Choosing operators to bound an observable: 6 electrons in 5 orbitals of uracil with its C3–H9 bond stretched to 1.70 Å

Uracil (C₄H₄N₂O₂, SMILES O=c1cc[nH]c(=O)[nH]1, with its heavy atoms numbered from the left), with its C3–H9 bond stretched from 1.08 to 1.70 Å. Bond lengths in Å: C2–C3 1.45. We keep 6 electrons in 5 atom-centred combinations of RHF/6-31G orbitals, and freeze the other 52. They are 1 = sp(C2→C3), 2 = sp(C3→C2), 3 = sp(C3→H9), 4 = s(H9), 5 = p(O1).

Let a_p and b_p remove an up and a down electron from orbital p, and E_pq = a_p†a_q + b_p†b_q. Then H = Σ h_pq E_pq + ½ Σ (pq|rs) (E_pq E_rs − δ_qr E_ps) is defined by these rounded integrals, with h_pq = h_qp and (pq|rs) = (qp|rs) = (rs|pq). Any others are set to zero. That can drop small repulsion integrals, apart from their mean field, which we add to h. With that and the rounding, this H is only a model of the active space. Energies are in millihartree.
h11 = −2371, h22 = −2376, h33 = −2251, h44 = −1679, h55 = −2231, h12 = −535, h13 = 2, h14 = −16, h15 = −110, h23 = −149, h24 = −13, h25 = 16, h34 = −145, h35 = −12, h45 = −5
(11|11) = 846, (11|22) = 525, (11|33) = 365, (11|44) = 214, (11|55) = 355, (22|22) = 823, (22|33) = 599, (22|44) = 279, (22|55) = 252, (33|33) = 713, (33|44) = 369, (33|55) = 217, (44|44) = 693, (44|55) = 178, (55|55) = 760
(12|12) = 14, (13|13) = 8, (15|15) = 5, (23|23) = 55, (24|24) = 2, (34|34) = 9
(11|12) = 17, (11|13) = −39, (11|14) = −7, (11|15) = −19, (11|23) = 8, (11|24) = 8, (11|34) = −8, (11|35) = 5, (11|45) = 2, (22|12) = 18, (22|14) = −4, (22|15) = −11, (22|23) = 11, (22|24) = 13, (22|25) = 4, (22|34) = −26, (22|45) = 2, (33|12) = −7, (33|13) = 25, (33|15) = −5, (33|23) = 24, (33|24) = 2, (33|25) = 5, (33|34) = −14, (33|35) = −3, (44|13) = 14, (44|14) = 2, (44|23) = 14, (44|24) = −8, (44|25) = 3, (44|34) = −7, (55|12) = −5, (55|13) = −7, (55|15) = 4, (55|23) = 15, (55|24) = 2, (55|25) = 10, (55|35) = −4, (55|45) = −6
(12|13) = −3, (12|15) = −2, (12|23) = 3, (13|15) = 2, (13|23) = −2, (15|23) = 3, (23|24) = −6, (23|25) = 2, (23|35) = 2

E₀ is the lowest energy of this finite-basis H for 6 electrons with total spin 0. ⟨H⟩ is linear in the moments γ_pq = ⟨E_pq⟩ and Γ(pq|rs) = ⟨E_pq E_rs⟩ − δ_qr γ_ps, the spin-free one- and two-electron reduced density matrices (RDMs). As H is real, we can take the state to be real, with γ_pq = γ_qp and Γ(pq|rs) = Γ(rs|pq) = Γ(qp|sr). Minimizing ⟨H⟩ over all values of the moments that meet a chosen set of necessary conditions is a semidefinite program, and gives a lower bound (the variational 2-RDM method, or bootstrap).

Our operators are the excitations E_pq, the triplet excitations M_pq = √6 b_p†a_q, the singlet pairs S_pq = b_q a_p + b_p a_q, the triplet pairs T_pq = √6 a_q a_p, the hole pairs S† and T†, and c_p = √2 a_p and c†. The square roots only clear fractions. Averaging a state over all directions of its spin leaves γ and Γ unchanged, so we always do so, for trial states too. Then γ and Γ determine the averages of our operators' products. Normal ordering gives
⟨E_pq†E_rs⟩ = δ_pr γ_qs + Γ(qp|rs)
⟨M_pq†M_rs⟩ = 3δ_pr γ_qs − Γ(qp|rs) − 2Γ(qs|rp)
⟨S_pq†S_rs⟩ = Γ(pr|qs) + Γ(ps|qr)
⟨T_pq†T_rs⟩ = Γ(pr|qs) − Γ(ps|qr)
For holes, add 2δ_pq w_rs + 2δ_rs w_pq − δ_ps w_rq − δ_rq w_ps to each Γ(pq|rs), where w = δ − γ.

The N-representability conditions that we impose are:
- Sum rules, two for the number of electrons and one for the total spin: Σ γ_pp = 6, Σ_r Γ(pq|rr) = 5γ_pq and Σ_r Γ(pr|rq) = −γ_pq.
- Box bounds: 0 ≤ γ_pp ≤ 2, 0 ≤ Γ(pp|qq) ≤ 4, and any other γ is within ±1 and Γ within ±2.
- ⟨A†A⟩ ≥ 0 for each single operator A above.
- The square O†O has ⟨O†O⟩ ≥ 0 for every real combination O of the operators in a chosen basis, so that their moment matrix ⟨A†B⟩ is positive semidefinite. It has a block for each type of operator, and the constant 1 counts as type E. Complete blocks give the P (S, T), Q (S†, T†) and G (E, M) conditions.

This H is small enough to diagonalize, so we do that first. To make a trial state, we take the main kets of the exact lowest state, and optimize and round their amplitudes. This trial state, which we don't normalize, gives an upper bound. In its kets, pq creates the singlet pair a_p†b_q† + a_q†b_p†, and pp creates a_p†b_p†.
ψ = 200|12 34 55⟩ + 173|11 34 55⟩ + 168|22 34 55⟩ + 144|12 33 55⟩ + 136|11 33 55⟩ + 115|22 33 55⟩ + 114|12 44 55⟩ + 108|22 44 55⟩ + 91|11 44 55⟩ − 40|11 25 34⟩ + 36|15 22 34⟩ − 27|11 25 33⟩ − 26|11 25 44⟩ + 25|15 22 44⟩ + 23|15 22 33⟩ − 15|14 33 55⟩ − 10|14 22 55⟩ − 9|24 33 55⟩ + 8|13 44 55⟩ + 6|11 24 55⟩ + 5|11 22 34⟩ + 5|14 23 55⟩ + 5|23 44 55⟩ + 4|11 22 44⟩ − 4|11 22 55⟩ − 4|13 22 55⟩ − 4|33 44 55⟩ + 3|11 22 33⟩ + 3|11 33 45⟩ − 3|11 35 44⟩ + 2|15 23 44⟩ − 2|15 24 33⟩
Its energy is U ≈ −9246.852, and its correlation energy, counted from the determinant of its most occupied natural orbitals, is 49. The orbitals hold 1.04, 1.00, 1.07, 0.93 and 1.96 electrons. By the gap we mean U minus the lower bound, and by a gain or loss a rise or fall of the lower bound. We also solve with complete blocks beforehand, and use that bound and E₀ to judge our progress and decide when to stop.

We want to bound X = Γ(13|13) in the lowest state with this number and spin. It is twice the amplitude for moving a pair between orbitals 1 and 3, and is −0.005 in ψ. That lowest state has ⟨H⟩ ≤ U, so we add that to the conditions, and find the least and the greatest X that they allow. We start from 73 operators, add 3 by a greedy search for the energy's bound, and drop 22 that add little to it. That gives this basis:
Block E: all but E15, E25, E35, E45, E54 and E55
Block M: M11, M12, M21, M22, M31, M33, M34, M41, M42, M43, M44
Block S: S11, S12, S13, S22, S23, S33, S34
Block S†: all but S15†, S25†, S35†, S45† and S55†
Block T†: all but T15†, T25†, T35† and T45†

We first find the interval that complete blocks allow, so that we can stop if ours gets nearly as narrow. At each step we look for single operators or groups of up to three that would rule out the solution at either end, and shortlist them by cheap estimates that use ψ. We try each candidate by solving for both ends again, and keep the one that narrows the interval most per operator. Those that we show or work through are picked afterwards: the winner, the best for each end and for the energy, and a sample that favours the better ones. We give each with the lowest eigenvalue that its block would have at each end's solution, and with what it would gain for the energy's own lower bound. The ends are rounded outwards, and their rises and falls follow from the rounded ends. Choices are made before rounding, and ties or very near ties are broken arbitrarily. Gains, losses and computed bounds follow from the rounded gaps, so a very small gain or loss shows as zero. Moments, matrix entries, weights and other diagnostics are each rounded from unrounded values, so they can disagree in the last digits, or show as zero when small. Numbers are computed in floating point unless they are called proved. Proved bounds are also rounded outwards, and the proof rounds U up. By the minimizer we mean the optimal moments, taken near their analytic centre if they aren't unique.

Step 1. Now −0.175 ≤ X ≤ 0.159, and the gap is 71.0. We try 19 candidates, and show 8.
The solution with the least X has Γ(45|55) = 2 (0.01 in ψ; coefficient −12 in ⟨H⟩, counting every term with this moment), γ44 = 0.95, γ45 = −0.33, γ55 = 1.87, Γ(44|55) = 1.76, Γ(45|54) = −0.76 and Γ(55|55) = 1.74. For O = S45† − S55†,
⟨O†O⟩ = [2 − γ44 − γ55 + Γ(44|55) + Γ(45|54)] + [4 − 4γ55 + 2Γ(55|55)] − 2[2Γ(45|55) − 2γ45] = 0.18 + 0.00 − 9.32 = −9.14, against 0.02 in ψ.
add | eigenvalue at the least X | at the greatest | rise of the least X | fall of the greatest | gain for the energy
E54 | −3.6 | −3.6 | 0.095 | 0.092 | 53.1
M45, M55 | −6.2 | −6.3 | 0.057 | 0.055 | 36.3
M51 | −4.3 | −4.3 | 0.036 | 0.037 | 22.2
M52 | −3.5 | −3.5 | 0.012 | 0.013 | 8.3
M54 | −5.2 | −5.3 | 0.051 | 0.052 | 35.2
S45†, S55† | −6.4 | −6.5 | 0.097 | 0.095 | 55.3
S55† | −3.7 | −3.7 | 0.013 | 0.014 | 10.0
T35† | −3.1 | −3.1 | 0.023 | 0.025 | 17.5
We keep E54, which moves an electron from s(H9) to p(O1).

Step 2. Now −0.0797 ≤ X ≤ 0.0670, and the gap is 17.86. We try 20 candidates, and show 6.
The solution with the least X has Γ(15|15) = −2 (0.01 in ψ; coefficient 5 in ⟨H⟩), γ11 = 1.03, γ55 = 1.93 and Γ(15|51) = −0.95. For O = E51 + 0.8 E15,
⟨O†O⟩ = [γ11 + Γ(15|51)] + 0.64[γ55 + Γ(15|51)] + 1.6Γ(15|15) = 0.08 + 0.63 − 3.20 = −2.49, against 0.71 in ψ.
add | at the least | at the greatest | rise | fall | energy
E15 | −1.6 | −1.7 | 0.0343 | 0.0338 | 13.85
E35 | −0.049 | −0.058 | 0.0056 | 0.0075 | 1.17
M14, M53 | −0.094 | −0.11 | 0.0010 | 0.0015 | 0.36
M15, M51 | −4.7 | −4.8 | 0.0346 | 0.0335 | 12.76
M25 | −0.088 | −0.070 | 0.0047 | 0.0029 | 0.86
S15† | −0.067 | −0.067 | 0.0023 | 0.0028 | 1.48
We keep E15, which moves an electron from p(O1) to sp(C2→C3).

Step 3. Now −0.0454 ≤ X ≤ 0.0332, and the gap is 4.01. We try 24 candidates, and show 8.
The solution with the greatest X has Γ(13|32) = −0.509 (−0.516 in ψ; coefficient −4 in ⟨H⟩) and Γ(13|24) = −0.04 (0.01 in ψ; coefficient 0 in ⟨H⟩). For A = E31, B = E32, C = E35 and D = E24,
⟨A†A⟩ = γ11 + Γ(13|31) = 0.4902
⟨A†B⟩ = γ12 + Γ(13|32) = 0.4529, ⟨B†B⟩ = γ22 + Γ(23|32) = 0.4630
⟨A†C⟩ = γ15 + Γ(13|35) = 0.101, ⟨B†C⟩ = γ25 + Γ(23|35) = −0.110, ⟨C†C⟩ = γ55 + Γ(35|53) = 0.91
⟨A†D⟩ = Γ(13|24) = −0.040, ⟨B†D⟩ = Γ(23|24) = 0.023, ⟨C†D⟩ = Γ(24|53) = 0.03, ⟨D†D⟩ = γ44 + Γ(24|42) = 0.48
So O = A − B − 0.2C + 0.1D has ⟨O†O⟩ = −0.010, against 0.020 in ψ.
add | at the least | at the greatest | rise | fall | energy
E35 | −0.033 | −0.035 | 0.0056 | 0.0069 | 0.89
M13, M23, M54 | −0.093 | −0.080 | 0.0027 | 0.0045 | 0.76
M52 | −0.050 | −0.042 | 0.0016 | 0.0014 | 0.38
S15 | −0.014 | −0.052 | 0.0021 | 0.0034 | 0.27
S15, S35, S44 | −0.044 | −0.078 | 0.0042 | 0.0060 | 0.57
S35† | −0.054 | −0.038 | 0.0022 | 0.0015 | 0.24
S45† | −0.077 | −0.056 | 0.0016 | 0.0011 | 0.25
S55† | −0.067 | −0.061 | 0.0020 | 0.0011 | 0.18
We keep E35, which moves an electron from p(O1) to sp(C3→H9).

Step 4. Now −0.0398 ≤ X ≤ 0.0263, and the gap is 3.12. We try 23 candidates, and show 9.
The solution with the least X has Γ(15|45) = −0.030 (0.000 in ψ; coefficient 0 in ⟨H⟩). For A = E54, B = E15, C = E25 and D = E14,
⟨A†A⟩ = γ44 + Γ(45|54) = 0.033
⟨A†B⟩ = Γ(15|45) = −0.030, ⟨B†B⟩ = γ55 + Γ(15|51) = 0.981
⟨A†C⟩ = Γ(25|45) = 0, ⟨B†C⟩ = Γ(15|52) = −0.984, ⟨C†C⟩ = γ55 + Γ(25|52) = 1.011
⟨A†D⟩ = Γ(14|45) = −0.105, ⟨B†D⟩ = γ45 + Γ(14|51) = −0.011, ⟨C†D⟩ = Γ(14|52) = 0.003, ⟨D†D⟩ = γ44 + Γ(14|41) = 0.46
So O = A + 0.7B + 0.7C + 0.2D has ⟨O†O⟩ = −0.023, against 0.013 in ψ.
add | at the least | at the greatest | rise | fall | energy
E25 | −0.072 | −0.061 | 0.0033 | 0.0040 | 0.76
M14, M24, M54 | −0.065 | −0.050 | 0.0033 | 0.0034 | 0.42
M25 | −0.033 | −0.019 | 0.0017 | 0.0010 | 0.16
M52 | −0.041 | −0.034 | 0.0012 | 0.0009 | 0.27
S15† | −0.043 | −0.045 | 0.0026 | 0.0028 | 0.19
S25† | −0.039 | −0.040 | 0.0023 | 0.0031 | 0.29
S35† | −0.051 | −0.040 | 0.0017 | 0.0012 | 0.25
S35†, S45† | −0.079 | −0.065 | 0.0027 | 0.0030 | 0.38
S45† | −0.049 | −0.041 | 0.0012 | 0.0011 | 0.22
We keep E25, which moves an electron from p(O1) to sp(C3→C2).

Step 5. Now −0.0365 ≤ X ≤ 0.0223, and the gap is 2.363. We try 23 candidates, and show 8.
The solution with the greatest X has Γ(13|53) = 0.026 (0.001 in ψ; coefficient 0 in ⟨H⟩). For A = S33†, B = S15† and C = S44†,
⟨A†A⟩ = 4 − 4γ33 + 2Γ(33|33) = 0.480
⟨A†B⟩ = 2Γ(13|53) = 0.052, ⟨B†B⟩ = 2 − γ11 − γ55 + Γ(11|55) + Γ(15|51) = 0.039
⟨A†C⟩ = 2Γ(34|34) = 0.584, ⟨B†C⟩ = 2Γ(14|54) = −0.006, ⟨C†C⟩ = 4 − 4γ44 + 2Γ(44|44) = 0.73
So O = A − 0.9B − 0.8C has ⟨O†O⟩ = −0.058, against 0.039 in ψ.
add | at the least | at the greatest | rise | fall | energy
M25 | −0.019 | −0.0057 | 0.0020 | 0.0021 | 0.309
M35, M45, M52 | −0.066 | −0.045 | 0.0019 | 0.0017 | 0.264
M51 | −0.035 | −0.023 | 0.0011 | 0.0007 | 0.063
M51, M52 | −0.055 | −0.035 | 0.0018 | 0.0017 | 0.250
S14, S24 | −0.014 | −0.0067 | 0.0010 | 0.0002 | 0.032
S15 | −0.0040 | −0.0032 | 0.0009 | 0.0009 | 0.009
S15† | −0.039 | −0.044 | 0.0030 | 0.0030 | 0.168
T12, T25, T34 | 0.0030 | −0.0017 | 0.0000 | 0.0000 | 0.000
We keep S15†, which puts a singlet pair into sp(C2→C3) and p(O1).

Step 6. Now −0.0335 ≤ X ≤ 0.0193, and the gap is 2.195. We try 23 candidates, and show 6.
The solution with the greatest X has Γ(15|45) = −0.05 (0.00 in ψ; coefficient 0 in ⟨H⟩). For A = S55†, B = S14† and C = S13†,
⟨A†A⟩ = 4 − 4γ55 + 2Γ(55|55) = 0
⟨A†B⟩ = 2Γ(15|45) = −0.10, ⟨B†B⟩ = 2 − γ11 − γ44 + Γ(11|44) + Γ(14|41) = 0.48
⟨A†C⟩ = 2Γ(15|35) = 0.00, ⟨B†C⟩ = −γ34 + Γ(11|34) + Γ(13|41) = −0.44, ⟨C†C⟩ = 2 − γ11 − γ33 + Γ(11|33) + Γ(13|31) = 0.48
So O = A + 0.6B + 0.5C has ⟨O†O⟩ = −0.091, against 0.032 in ψ.
add | at the least | at the greatest | rise | fall | energy
M13 | −0.0037 | −0.0037 | 0.0005 | 0.0008 | 0.075
M35, M45, M51 | −0.061 | −0.046 | 0.0017 | 0.0011 | 0.136
S15 | −0.0031 | −0.0057 | 0.0007 | 0.0015 | 0.003
S55 | −0.0037 | −0.0019 | 0.0010 | 0.0006 | 0.024
S55† | −0.095 | −0.085 | 0.0029 | 0.0021 | 0.243
T35† | −0.010 | −0.011 | 0.0003 | 0.0004 | 0.043
We keep S55†, which puts a singlet pair into p(O1).

Step 7. Now −0.0306 ≤ X ≤ 0.0172, and the gap is 1.952. We try 24 candidates, and show 7.
The solution with the least X has Γ(34|34) = 0.298 (0.294 in ψ; coefficient 9 in ⟨H⟩) and Γ(33|45) = 0.021 (0.012 in ψ; coefficient 0 in ⟨H⟩). For A = M34, B = M43 and C = M53,
⟨A†A⟩ = 3γ44 − 2Γ(33|44) − Γ(34|43) = 0.7281
⟨A†B⟩ = −3Γ(34|34) = −0.8946, ⟨B†B⟩ = 3γ33 − 2Γ(33|44) − Γ(34|43) = 1.118
⟨A†C⟩ = −3Γ(34|35) = −0.0076, ⟨B†C⟩ = −2Γ(33|45) − Γ(34|53) = −0.0314, ⟨C†C⟩ = 3γ33 − 2Γ(33|55) − Γ(35|53) = 0.059
So O = A + 0.8B + 0.5C has ⟨O†O⟩ = −0.0057, against 0.025 in ψ.
add | at the least | at the greatest | rise | fall | energy
E45 | −0.0058 | −0.0021 | 0.0010 | 0.0002 | 0.020
M13 | −0.0026 | −0.0033 | 0.0005 | 0.0006 | 0.070
M15 | −0.020 | −0.0063 | 0.0021 | 0.0007 | 0.102
M25 | −0.019 | −0.0066 | 0.0021 | 0.0008 | 0.175
M53 | −0.011 | −0.0032 | 0.0003 | 0.0002 | 0.052
M53, M54 | −0.046 | −0.035 | 0.0014 | 0.0010 | 0.120
S15 | −0.00060 | −0.0048 | 0.0001 | 0.0010 | 0.005
We keep M15, which moves an electron from p(O1) to sp(C2→C3) and flips its spin.

Step 8. Now −0.0285 ≤ X ≤ 0.0165, and the gap is 1.850. We try 25 candidates, and show 11.
The solution with the greatest X has Γ(34|55) = 1.774 (1.785 in ψ; coefficient 0 in ⟨H⟩). For A = M54, B = M53 and C = M24,
⟨A†A⟩ = 3γ44 − 2Γ(44|55) − Γ(45|54) = 0.071
⟨A†B⟩ = 3γ34 − 2Γ(34|55) − Γ(35|54) = 0.0684, ⟨B†B⟩ = 3γ33 − 2Γ(33|55) − Γ(35|53) = 0.060
⟨A†C⟩ = −Γ(24|45) − 2Γ(25|44) = 0.304, ⟨B†C⟩ = −Γ(24|35) − 2Γ(25|34) = 0.238, ⟨C†C⟩ = 3γ44 − 2Γ(22|44) − Γ(24|42) = 1.33
So O = A − 0.6B − 0.1C has ⟨O†O⟩ = −0.0084, against 0.0026 in ψ.
add | at the least | at the greatest | rise | fall | energy
E45 | −0.0024 | −0.0025 | 0.0005 | 0.0005 | 0.036
M14 | −0.0030 | −0.0032 | 0.0003 | 0.0003 | 0.046
M23 | −0.0036 | −0.0040 | 0.0003 | 0.0004 | 0.050
M24, M32, M35 | −0.010 | −0.0044 | 0.0008 | 0.0003 | 0.083
M24, M53, M54 | −0.0069 | −0.016 | 0.0007 | 0.0008 | 0.088
M32 | −0.0043 | −0.00029 | 0.0002 | 0.0000 | 0.022
M51 | −0.0053 | −0.0079 | 0.0007 | 0.0004 | 0.068
M52 | −0.0039 | −0.0049 | 0.0002 | 0.0002 | 0.076
S15 | −0.00063 | −0.0061 | 0.0001 | 0.0011 | 0.005
S25† | −0.0032 | −0.0030 | 0.0006 | 0.0003 | 0.017
S35† | −0.0037 | −0.0082 | 0.0001 | 0.0003 | 0.053
We keep S15, which takes a singlet pair from sp(C2→C3) and p(O1).

Step 9. Now −0.0284 ≤ X ≤ 0.0154, and the gap is 1.845. We try 25 candidates, and show 8.
The solution with the greatest X has Γ(15|22) = 0.291 (0.286 in ψ; coefficient −22 in ⟨H⟩) and Γ(11|22) = 0.637 (0.630 in ψ). For A = M52, B = M12 and C = M22,
⟨A†A⟩ = 3γ22 − 2Γ(22|55) − Γ(25|52) = 0.0595
⟨A†B⟩ = −Γ(12|25) − 2Γ(15|22) = −0.26780, ⟨B†B⟩ = 3γ22 − 2Γ(11|22) − Γ(12|21) = 1.2377
⟨A†C⟩ = −3Γ(22|25) = 0.3106, ⟨B†C⟩ = −3Γ(12|22) = −1.4565, ⟨C†C⟩ = 3γ22 − 3Γ(22|22) = 1.7216
So O = A + 0.8B + 0.5C has ⟨O†O⟩ = −0.0011, against 0.0029 in ψ.
add | at the least | at the greatest | rise | fall | energy
E45 | −0.0030 | −0.0023 | 0.0007 | 0.0003 | 0.038
M14, M24 | −0.0074 | −0.0032 | 0.0009 | 0.0003 | 0.089
M23, M53 | −0.0052 | −0.0076 | 0.0003 | 0.0003 | 0.068
M51 | −0.0057 | −0.0029 | 0.0007 | 0.0003 | 0.072
M52 | −0.0045 | −0.0025 | 0.0002 | 0.0001 | 0.078
S35†, S45† | −0.0041 | −0.0064 | 0.0001 | 0.0007 | 0.097
T15† | −0.0016 | −0.0036 | 0.0000 | 0.0001 | 0.012
T45† | −0.0013 | −0.0038 | 0.0001 | 0.0001 | 0.009
We keep E45, which moves an electron from p(O1) to s(H9).

Step 10. Now −0.0277 ≤ X ≤ 0.0151, and the gap is 1.807. We try 24 candidates, and show 8.
The solution with the least X has Γ(11|22) = 0.638 (0.630 in ψ) and Γ(12|15) = 0.0958 (0.0947 in ψ; coefficient −4 in ⟨H⟩). For A = M51, B = M12, C = M21 and D = M15,
⟨A†A⟩ = 3γ11 − 2Γ(11|55) − Γ(15|51) = 0.0709
⟨A†B⟩ = −3Γ(12|15) = −0.2874, ⟨B†B⟩ = 3γ22 − 2Γ(11|22) − Γ(12|21) = 1.2324
⟨A†C⟩ = −2Γ(11|25) − Γ(12|51) = 0.2976, ⟨B†C⟩ = −3Γ(12|12) = −1.2105, ⟨C†C⟩ = 3γ11 − 2Γ(11|22) − Γ(12|21) = 1.322
⟨A†D⟩ = −3Γ(15|15) = −0.032, ⟨B†D⟩ = 3γ25 − 2Γ(11|25) − Γ(12|51) = −0.305, ⟨C†D⟩ = −3Γ(12|15) = −0.287, ⟨D†D⟩ = 3γ55 − 2Γ(11|55) − Γ(15|51) = 2.84
So O = A + 0.7B + 0.44C + 0.13D has ⟨O†O⟩ = −0.0041, against 0.0046 in ψ.
add | at the least | at the greatest | rise | fall | energy
M14 | −0.0028 | −0.0032 | 0.0002 | 0.0002 | 0.039
M23 | −0.0035 | −0.0039 | 0.0002 | 0.0003 | 0.041
M24, M53, M54 | −0.0082 | −0.0094 | 0.0005 | 0.0006 | 0.086
M32, M45, M54 | −0.011 | −0.0051 | 0.0008 | 0.0004 | 0.094
S25† | −0.0032 | −0.0021 | 0.0006 | 0.0003 | 0.021
M51 | −0.0061 | −0.0027 | 0.0007 | 0.0002 | 0.066
M54 | −0.0039 | −0.0039 | 0.0003 | 0.0003 | 0.043
S44 | −0.0057 | −0.011 | 0.0002 | 0.0005 | 0.050
We keep S25†, which puts a singlet pair into sp(C3→C2) and p(O1).

Step 11. Now −0.0271 ≤ X ≤ 0.0148, and the gap is 1.786. We try 24 candidates, and show 9.
The solution with the least X has Γ(14|35) = −0.092 (−0.086 in ψ; coefficient 0 in ⟨H⟩). For A = M51, B = M34, C = M44 and D = M11,
⟨A†A⟩ = 3γ11 − 2Γ(11|55) − Γ(15|51) = 0.0703
⟨A†B⟩ = −2Γ(14|35) − Γ(15|34) = 0.0112, ⟨B†B⟩ = 3γ44 − 2Γ(33|44) − Γ(34|43) = 0.7208
⟨A†C⟩ = −2Γ(14|45) − Γ(15|44) = −0.0110, ⟨B†C⟩ = −3Γ(34|44) = −1.2191, ⟨C†C⟩ = 3γ44 − 3Γ(44|44) = 2.083
⟨A†D⟩ = −3Γ(11|15) = −0.3449, ⟨B†D⟩ = −Γ(11|34) − 2Γ(13|41) = 0.003, ⟨C†D⟩ = −Γ(11|44) − 2Γ(14|41) = 0.010, ⟨D†D⟩ = 3γ11 − 3Γ(11|11) = 1.718
So O = A − 0.6B − 0.35C + 0.2D has ⟨O†O⟩ = −0.0042, against 0.0033 in ψ.
add | at the least | at the greatest | rise | fall | energy
M14, M51 | −0.0060 | −0.0068 | 0.0006 | 0.0005 | 0.116
S44 | −0.0061 | −0.010 | 0.0004 | 0.0003 | 0.050
M23 | −0.0027 | −0.0041 | 0.0003 | 0.0004 | 0.037
M23, M32, M54 | −0.012 | −0.0049 | 0.0007 | 0.0005 | 0.105
M24, M51 | −0.0066 | −0.0069 | 0.0007 | 0.0005 | 0.124
M51 | −0.0046 | −0.0045 | 0.0004 | 0.0002 | 0.061
S55 | −0.0012 | −0.0010 | 0.0001 | 0.0001 | 0.022
S35† | −0.0084 | −0.0039 | 0.0004 | 0.0003 | 0.097
T25† | −0.0039 | −0.0030 | 0.0001 | 0.0001 | 0.063
We keep S44, which takes a singlet pair from s(H9).

Step 12. Now −0.0267 ≤ X ≤ 0.0145, and the gap is 1.736. We try 26 candidates, and show 10.
The solution with the least X has Γ(24|53) = −0.007 (−0.001 in ψ; coefficient 0 in ⟨H⟩). For A = T25† and B = T34†,
⟨A†A⟩ = 6 − 3γ22 − 3γ55 + Γ(22|55) − Γ(25|52) = 0.0016
⟨A†B⟩ = Γ(23|54) − Γ(24|53) = 0.0059, ⟨B†B⟩ = 6 − 3γ33 − 3γ44 + Γ(33|44) − Γ(34|43) = 0.003
So O = A − 0.9B has ⟨O†O⟩ = −0.0066, against 0.0015 in ψ.
add | at the least | at the greatest | rise | fall | energy
M14 | −0.0011 | −0.00075 | 0.0001 | 0.0001 | 0.015
M24 | −0.0017 | −0.00059 | 0.0001 | 0.0001 | 0.020
M51 | −0.0051 | −0.0021 | 0.0005 | 0.0002 | 0.068
M52 | −0.0054 | −0.0022 | 0.0003 | 0.0002 | 0.070
M53, M54 | −0.012 | −0.0051 | 0.0002 | 0.0002 | 0.052
S14 | −0.00053 | −0.000002 | 0.0001 | 0.0000 | 0.003
S24, S25 | −0.0021 | −0.00083 | 0.0005 | 0.0003 | 0.031
S25 | −0.00087 | −0.00076 | 0.0003 | 0.0002 | 0.026
S35† | −0.0074 | −0.0042 | 0.0002 | 0.0004 | 0.100
T25† | −0.0044 | −0.0031 | 0.0001 | 0.0001 | 0.078
We keep M51, which moves an electron from sp(C2→C3) to p(O1) and flips its spin.

Step 13. Now −0.0262 ≤ X ≤ 0.0143, and the gap is 1.668. We try 25 candidates, and show 7.
add | at the least | at the greatest | rise | fall | energy
M13 | −0.0023 | −0.0016 | 0.0002 | 0.0002 | 0.055
M25 | −0.0011 | −0.0010 | 0.0001 | 0.0003 | 0.077
M52 | −0.0025 | −0.0021 | 0.0002 | 0.0005 | 0.028
M54 | −0.0035 | −0.0030 | 0.0002 | 0.0002 | 0.082
S14, S24, S25 | −0.0059 | −0.0012 | 0.0007 | 0.0002 | 0.045
S25 | −0.00052 | −0.00068 | 0.0002 | 0.0002 | 0.030
S35† | −0.0055 | −0.0066 | 0.0002 | 0.0003 | 0.091
We keep M52, which moves an electron from sp(C3→C2) to p(O1) and flips its spin.

Step 14. Now −0.0260 ≤ X ≤ 0.0138, and the gap is 1.640. We try 24 candidates, and show 8.
The solution with the greatest X has Γ(34|53) = −0.021 (−0.012 in ψ; coefficient 0 in ⟨H⟩) and γ45 = 0.016 (0.010 in ψ; coefficient −10 in ⟨H⟩). For A = S35†, B = S44†, C = S34† and D = S13†,
⟨A†A⟩ = 2 − γ33 − γ55 + Γ(33|55) + Γ(35|53) = 0.0244
⟨A†B⟩ = 2Γ(34|54) = 0.0057, ⟨B†B⟩ = 4 − 4γ44 + 2Γ(44|44) = 0.734
⟨A†C⟩ = −γ45 + Γ(33|45) + Γ(34|53) = −0.0194, ⟨B†C⟩ = −2γ34 + 2Γ(34|44) = −1.008, ⟨C†C⟩ = 2 − γ33 − γ44 + Γ(33|44) + Γ(34|43) = 1.391
⟨A†D⟩ = −γ15 + Γ(13|35) + Γ(15|33) = −0.109, ⟨B†D⟩ = 2Γ(14|34) = −0.020, ⟨C†D⟩ = −γ14 + Γ(13|34) + Γ(14|33) = 0.026, ⟨D†D⟩ = 2 − γ11 − γ33 + Γ(11|33) + Γ(13|31) = 0.49
So O = A + 0.7B + 0.5C + 0.2D has ⟨O†O⟩ = −0.010, against 0.0016 in ψ.
add | at the least | at the greatest | rise | fall | energy
M13 | −0.0030 | −0.0023 | 0.0004 | 0.0002 | 0.041
M13, M23, M32 | −0.011 | −0.0026 | 0.0009 | 0.0003 | 0.087
M23 | −0.0032 | −0.0025 | 0.0004 | 0.0002 | 0.038
M25 | −0.00051 | −0.00087 | 0.0000 | 0.0003 | 0.066
M45 | −0.0026 | −0.00031 | 0.0002 | 0.0001 | 0.070
M54 | −0.0041 | −0.0032 | 0.0004 | 0.0002 | 0.071
S14 | −0.0010 | −0.000021 | 0.0001 | 0.0000 | 0.003
S35† | −0.0055 | −0.0070 | 0.0001 | 0.0002 | 0.080
We keep M13, which moves an electron from sp(C3→H9) to sp(C2→C3) and flips its spin.

Step 15. Now −0.0256 ≤ X ≤ 0.0136, and the gap is 1.599. We try 25 candidates, and show 8.
The solution with the greatest X has Γ(34|53) = −0.021 (−0.012 in ψ; coefficient 0 in ⟨H⟩) and Γ(34|54) = 0.0015 (0.0039 in ψ; coefficient 0 in ⟨H⟩). For A = S44†, B = S34† and C = S35†,
⟨A†A⟩ = 4 − 4γ44 + 2Γ(44|44) = 0.7335
⟨A†B⟩ = −2γ34 + 2Γ(34|44) = −1.0081, ⟨B†B⟩ = 2 − γ33 − γ44 + Γ(33|44) + Γ(34|43) = 1.3911
⟨A†C⟩ = 2Γ(34|54) = 0.0030, ⟨B†C⟩ = −γ45 + Γ(33|45) + Γ(34|53) = −0.0193, ⟨C†C⟩ = 2 − γ33 − γ55 + Γ(33|55) + Γ(35|53) = 0.025
So O = A + 0.73B + 0.4C has ⟨O†O⟩ = −0.0019, against 0.0057 in ψ.
add | at the least | at the greatest | rise | fall | energy
M45 | −0.0025 | −0.00023 | 0.0003 | 0.0001 | 0.067
S14, S24 | −0.0072 | −0.00088 | 0.0005 | 0.0000 | 0.009
S14, S24, S25 | −0.0074 | −0.0013 | 0.0010 | 0.0002 | 0.038
S55 | −0.00019 | −0.00030 | 0.0001 | 0.0000 | 0.020
S35† | −0.0054 | −0.0092 | 0.0002 | 0.0003 | 0.062
T25† | −0.00060 | −0.0040 | 0.0000 | 0.0002 | 0.039
T25†, T35†, T45† | −0.0017 | −0.0042 | 0.0001 | 0.0006 | 0.100
T35† | −0.0011 | −0.00041 | 0.0001 | 0.0000 | 0.012
We keep S35†, which puts a singlet pair into sp(C3→H9) and p(O1).

Step 16. Now −0.0254 ≤ X ≤ 0.0133, and the gap is 1.537. We try 24 candidates, and show 9.
The solution with the greatest X has Γ(23|54) = −0.007 (0.000 in ψ; coefficient 0 in ⟨H⟩). For A = T25†, B = T34† and C = T14†,
⟨A†A⟩ = 6 − 3γ22 − 3γ55 + Γ(22|55) − Γ(25|52) = 0.0012
⟨A†B⟩ = Γ(23|54) − Γ(24|53) = −0.0030, ⟨B†B⟩ = 6 − 3γ33 − 3γ44 + Γ(33|44) − Γ(34|43) = 0.0020
⟨A†C⟩ = Γ(12|45) − Γ(15|42) = 0.031, ⟨B†C⟩ = −3γ13 + Γ(13|44) − Γ(14|43) = 0.050, ⟨C†C⟩ = 6 − 3γ11 − 3γ44 + Γ(11|44) − Γ(14|41) = 1.54
So O = A + B − 0.05C has ⟨O†O⟩ = −0.0071, against 0.0012 in ψ.
add | at the least | at the greatest | rise | fall | energy
M14 | −0.00089 | −0.00066 | 0.0001 | 0.0001 | 0.003
M23 | −0.00085 | −0.00062 | 0.0001 | 0.0003 | 0.025
M25 | −0.00064 | −0.00088 | 0.0001 | 0.0005 | 0.066
M32 | −0.010 | −0.0018 | 0.0003 | 0.0001 | 0.056
M54 | −0.0022 | −0.00083 | 0.0000 | 0.0001 | 0.007
S14, S24, S25 | −0.0075 | −0.0016 | 0.0008 | 0.0002 | 0.037
S24 | −0.00048 | −0.00027 | 0.0000 | 0.0001 | 0.002
S55 | −0.00014 | −0.00031 | 0.0000 | 0.0001 | 0.016
T25† | −0.00026 | −0.0036 | 0.0000 | 0.0002 | 0.044
We keep M25, which moves an electron from p(O1) to sp(C3→C2) and flips its spin.

Step 17. Now −0.0253 ≤ X ≤ 0.0128, and the gap is 1.471. We try 20 candidates, and show 7.
The solution with the greatest X has Γ(13|35) = −0.112 (−0.103 in ψ; coefficient 0 in ⟨H⟩). For A = S35†, B = S45† and C = S13†,
⟨A†A⟩ = 2 − γ33 − γ55 + Γ(33|55) + Γ(35|53) = 0.0243
⟨A†B⟩ = −γ34 + Γ(34|55) + Γ(35|54) = −0.0212, ⟨B†B⟩ = 2 − γ44 − γ55 + Γ(44|55) + Γ(45|54) = 0.0183
⟨A†C⟩ = −γ15 + Γ(13|35) + Γ(15|33) = −0.1085, ⟨B†C⟩ = Γ(14|35) + Γ(15|34) = 0.085, ⟨C†C⟩ = 2 − γ11 − γ33 + Γ(11|33) + Γ(13|31) = 0.490
So O = A + 0.5B + 0.13C has ⟨O†O⟩ = −0.0012, against 0.00069 in ψ.
add | at the least | at the greatest | rise | fall | energy
M32 | −0.0093 | −0.0034 | 0.0003 | 0.0001 | 0.064
M32, M35, M45 | −0.012 | −0.0055 | 0.0007 | 0.0002 | 0.110
M45 | −0.0029 | −0.0010 | 0.0003 | 0.0000 | 0.069
M53 | −0.0019 | −0.0010 | 0.0000 | 0.0000 | 0.003
S14 | −0.0014 | −0.000018 | 0.0002 | 0.0000 | 0.006
S14, S24 | −0.0074 | −0.0022 | 0.0005 | 0.0000 | 0.009
S45† | −0.0018 | −0.0021 | 0.0001 | 0.0003 | 0.016
We keep M32, which moves an electron from sp(C3→C2) to sp(C3→H9) and flips its spin.

Step 18. Now −0.0250 ≤ X ≤ 0.0127, and the gap is 1.407. We try 23 candidates, and show 9.
The solution with the greatest X has Γ(13|54) = −0.014 (0.001 in ψ; coefficient 0 in ⟨H⟩). For A = T15† and B = T34†,
⟨A†A⟩ = 6 − 3γ11 − 3γ55 + Γ(11|55) − Γ(15|51) = 0.001
⟨A†B⟩ = Γ(13|54) − Γ(14|53) = −0.0058, ⟨B†B⟩ = 6 − 3γ33 − 3γ44 + Γ(33|44) − Γ(34|43) = 0.002
So O = A + 0.9B has ⟨O†O⟩ = −0.0078, against 0.0023 in ψ.
add | at the least | at the greatest | rise | fall | energy
M14, M24, M45 | −0.0074 | −0.0029 | 0.0012 | 0.0002 | 0.127
M35 | −0.0022 | −0.00011 | 0.0002 | 0.0000 | 0.006
M35, M45 | −0.0029 | −0.0014 | 0.0004 | 0.0001 | 0.046
S14 | −0.0012 | −0.00010 | 0.0003 | 0.0000 | 0.011
S14, S24 | −0.0034 | −0.00045 | 0.0005 | 0.0000 | 0.025
S55 | −0.00018 | −0.00043 | 0.0001 | 0.0000 | 0.014
S45† | −0.0020 | −0.0022 | 0.0001 | 0.0003 | 0.015
T15† | −0.0010 | −0.0053 | 0.0001 | 0.0001 | 0.025
T35† | −0.00081 | −0.00046 | 0.0001 | 0.0000 | 0.000
We keep M14, M24 and M45.

We have added 20 operators. We stop here to keep the program small. A greedy search for the energy's bound, in which we allow larger groups, would have added E15, E25, E35, E45, E54, M14, M24, M25, M45, M52, S25, S44, S15†, S25†, S35†, S45†, S55† and T25† instead. It takes two more steps, which we undo because they gain less per operator than this search's threshold for a last step, about 1.3% of the gap. For X the threshold was 0.4% of the interval's width, so the comparison isn't on equal terms.
basis | least X | greatest X | energy's gap
chosen for X | −0.024 | 0.013 | 1.280
chosen for the energy | −0.025 | 0.014 | 1.206
complete | −0.022 | 0.011 | 1.088

For a proof, we bound H + fX from below with our basis, where 1/|f| is about the multiplier of the energy condition at each end. The certificates, rounded to rational numbers and verified in exact arithmetic, prove that in every state with this number and spin:
⟨H⟩ + 220X ≥ −9252.08, so ⟨H⟩ ≤ −9246.85 gives X ≥ −0.024.
⟨H⟩ − 150X ≥ −9248.72, so ⟨H⟩ ≤ −9246.85 gives X ≤ 0.013.
So we have proved −0.024 ≤ X ≤ 0.013 in the lowest state of this H with this number and spin. The exact state from our earlier diagonalization has X ≈ −0.005.